A ground-state mean from energy bounds: a compass model on an infinite two-leg ladder

Each site has a spin ½ with Pauli matrices X, Y, Z, and a string is a product of these. H is the sum of h over all shifts of the site numbers by multiples of 2. Its ground-state energy is e₀ for each copy of h. Enclose ⟨O⟩ in any ground state that those shifts leave unchanged, for
  (a) h = −Z₁Z₂ − X₁X₃ − X₂X₄
    O = X₁X₃ + X₂X₄
  (b) h = −X₁X₂ − Z₁Z₃ − Z₂Z₄
    O = Z₁Z₃ + Z₂Z₄
  (c) h = −2X₁X₂ − 3Z₁Z₃ − 3Z₂Z₄
    O = X₁X₂
  (d) h = X₁X₂ + Z₁Z₃ + Z₂Z₄
    O = −Z₁Z₃ − Z₂Z₄

Bounds are rounded outwards (lower ones down, upper ones up). Percentages come from the rounded numbers as printed.

(a) For an upper bound, take the state (unnormalized, with Z = 1 on ↑), repeated every two sites:
  4|↑↑⟩ + 3|↑↓⟩ + 3|↓↑⟩ + 4|↓↓⟩ on sites 1 and 2, with ⟨X₁⟩ = ⟨X₂⟩ = 24/25, ⟨Z₁Z₂⟩ = 7/25
A term's mean is the product of its parts' means in the blocks. This gives ⟨h⟩ = −7/25 − (24/25)·(24/25) − (24/25)·(24/25) = −2.1232.

From here on, consider only states that H's shifts leave unchanged, so that a string and its shifts have the same mean. If K = h + λO has ⟨K⟩ ≥ L in every such state, then in a ground state λ⟨O⟩ is at least L minus the trial energy.

For λ = 1/2, K = −Z₁Z₂ − (1/2)X₁X₃ − (1/2)X₂X₄. On any set of mutually anticommuting strings P, Σ⟨P⟩² ≤ 1, because the operator Σ⟨P⟩P has the mean Σ⟨P⟩² and squares to that same number. These inequalities can be added with weights. The weighted sets
  1 × {Z₁Z₂, X₁X₃}
  1 × {Z₁Z₂, X₂X₄}
add up to 2⟨Z₁Z₂⟩² + ⟨X₁X₃⟩² + ⟨X₂X₄⟩² ≤ 2. By Cauchy–Schwarz, with each squared coupling divided by its coefficient in that sum,
  ⟨K⟩² ≤ 2·(1/2 + (1/4)/1 + (1/4)/1) = 2,
so ⟨O⟩ ≥ (−√2 + 2.1232)/(1/2) ≥ 1.417.

For λ = −3, K = −Z₁Z₂ − 4X₁X₃ − 4X₂X₄. The weighted sets
  1 × {Z₁Z₂, X₁X₃}
  1 × {Z₁Z₂, X₂X₄}
add up to 2⟨Z₁Z₂⟩² + ⟨X₁X₃⟩² + ⟨X₂X₄⟩² ≤ 2. By Cauchy–Schwarz,
  ⟨K⟩² ≤ 2·(1/2 + 16 + 16) = 65,
so ⟨O⟩ ≤ (√65 − 2.1232)/3 ≤ 1.980.

Hence 1.417 ≤ ⟨O⟩ ≤ 1.980, which is 14% of [−2, 2]. Numerically (uncertified, on a ring of 12 sites) ⟨O⟩ ≈ 1.863.

(b) For an upper bound, take the state, repeated every two sites:
  7|↑↑⟩ + |↓↓⟩ on sites 1 and 2, with ⟨Z₁⟩ = ⟨Z₂⟩ = 24/25, ⟨X₁X₂⟩ = 7/25
This gives ⟨h⟩ = −7/25 − (24/25)·(24/25) − (24/25)·(24/25) = −2.1232.

For λ = 1/2, K = −X₁X₂ − (1/2)Z₁Z₃ − (1/2)Z₂Z₄. The weighted sets
  1 × {X₁X₂, Z₁Z₃}
  1 × {X₁X₂, Z₂Z₄}
add up to 2⟨X₁X₂⟩² + ⟨Z₁Z₃⟩² + ⟨Z₂Z₄⟩² ≤ 2. By Cauchy–Schwarz,
  ⟨K⟩² ≤ 2·(1/2 + (1/4)/1 + (1/4)/1) = 2,
so ⟨O⟩ ≥ (−√2 + 2.1232)/(1/2) ≥ 1.417.

For λ = −3, K = −X₁X₂ − 4Z₁Z₃ − 4Z₂Z₄. The weighted sets
  1 × {X₁X₂, Z₁Z₃}
  1 × {X₁X₂, Z₂Z₄}
add up to 2⟨X₁X₂⟩² + ⟨Z₁Z₃⟩² + ⟨Z₂Z₄⟩² ≤ 2. By Cauchy–Schwarz,
  ⟨K⟩² ≤ 2·(1/2 + 16 + 16) = 65,
so ⟨O⟩ ≤ (√65 − 2.1232)/3 ≤ 1.980.

Hence 1.417 ≤ ⟨O⟩ ≤ 1.980, which is 14% of [−2, 2]. Numerically ⟨O⟩ ≈ 1.863.

(c) For an upper bound, start from the uniform mixture with Z₁Z₃ = Z₂Z₄ = Z₃Z₅ = Z₄Z₆ = 1, repeated every four sites. With c = cos θ and s = sin θ, U = exp(iθG/2) has U†PU = cP + i·sPG if P anticommutes with G. Apply U, with all its repeats, in turn for
  G = Y₁X₂Z₃, c₁ = 40/41, s₁ = −9/41
  G = Y₃X₄Z₅, c₂ = 40/41, s₂ = −9/41
Only products of the fixed strings have nonzero means in the starting state, so ⟨X₁X₂⟩ = −s₁c₂ = 360/1681, ⟨Z₁Z₃⟩ = ⟨Z₂Z₄⟩ = ⟨Z₃Z₅⟩ = ⟨Z₄Z₆⟩ = c₁c₂ = 1600/1681, ⟨X₃X₄⟩ = −c₁s₂ = 360/1681. The terms of h and of its shift by 2 give e₀ ≤ [−2·(360/1681) − 3·(1600/1681) − 3·(1600/1681) − 2·(360/1681) − 3·(1600/1681) − 3·(1600/1681)]/2 ≤ −6.1392.

For λ = 3/2, K = −(1/2)X₁X₂ − 3Z₁Z₃ − 3Z₂Z₄. The weighted sets
  1 × {X₁X₂, Z₁Z₃}
  1 × {X₁X₂, Z₂Z₄}
add up to 2⟨X₁X₂⟩² + ⟨Z₁Z₃⟩² + ⟨Z₂Z₄⟩² ≤ 2. By Cauchy–Schwarz,
  ⟨K⟩² ≤ 2·((1/4)/2 + 9 + 9) = 145/4,
so ⟨O⟩ ≥ (−√(145/4) + 6.1392)/(3/2) ≥ 0.078.

For λ = −2, K = −4X₁X₂ − 3Z₁Z₃ − 3Z₂Z₄. The weighted sets
  1 × {X₁X₂, Z₁Z₃}
  1 × {X₁X₂, Z₂Z₄}
add up to 2⟨X₁X₂⟩² + ⟨Z₁Z₃⟩² + ⟨Z₂Z₄⟩² ≤ 2. By Cauchy–Schwarz,
  ⟨K⟩² ≤ 2·(16/2 + 9 + 9) = 52,
so ⟨O⟩ ≤ (√52 − 6.1392)/2 ≤ 0.536.

Hence 0.078 ≤ ⟨O⟩ ≤ 0.536, which is 23% of [−1, 1]. Numerically ⟨O⟩ ≈ 0.170.

(d) For an upper bound, start from the uniform mixture with Z₁Z₃ = Z₂Z₄ = Z₃Z₅ = Z₄Z₆ = −1, repeated every four sites. Apply U, with all its repeats, in turn for
  G = Y₁X₂Z₃, c₁ = 40/41, s₁ = −9/41
  G = Y₃X₄Z₅, c₂ = 40/41, s₂ = −9/41
Then ⟨X₁X₂⟩ = s₁c₂ = −360/1681, ⟨Z₁Z₃⟩ = ⟨Z₂Z₄⟩ = ⟨Z₃Z₅⟩ = ⟨Z₄Z₆⟩ = −c₁c₂ = −1600/1681, ⟨X₃X₄⟩ = c₁s₂ = −360/1681. The terms of h and of its shift by 2 give e₀ ≤ [−360/1681 − 1600/1681 − 1600/1681 − 360/1681 − 1600/1681 − 1600/1681]/2 = −3560/1681 ≤ −2.1177.

For λ = 1/2, K = X₁X₂ + (1/2)Z₁Z₃ + (1/2)Z₂Z₄. The weighted sets
  1 × {X₁X₂, Z₁Z₃}
  1 × {X₁X₂, Z₂Z₄}
add up to 2⟨X₁X₂⟩² + ⟨Z₁Z₃⟩² + ⟨Z₂Z₄⟩² ≤ 2. By Cauchy–Schwarz,
  ⟨K⟩² ≤ 2·(1/2 + (1/4)/1 + (1/4)/1) = 2,
so ⟨O⟩ ≥ (−√2 + 2.1177)/(1/2) ≥ 1.406.

For λ = −3, K = X₁X₂ + 4Z₁Z₃ + 4Z₂Z₄. The weighted sets
  1 × {X₁X₂, Z₁Z₃}
  1 × {X₁X₂, Z₂Z₄}
add up to 2⟨X₁X₂⟩² + ⟨Z₁Z₃⟩² + ⟨Z₂Z₄⟩² ≤ 2. By Cauchy–Schwarz,
  ⟨K⟩² ≤ 2·(1/2 + 16 + 16) = 65,
so ⟨O⟩ ≤ (√65 − 2.1177)/3 ≤ 1.982.

Hence 1.406 ≤ ⟨O⟩ ≤ 1.982, which is 14% of [−2, 2]. Numerically ⟨O⟩ ≈ 1.863.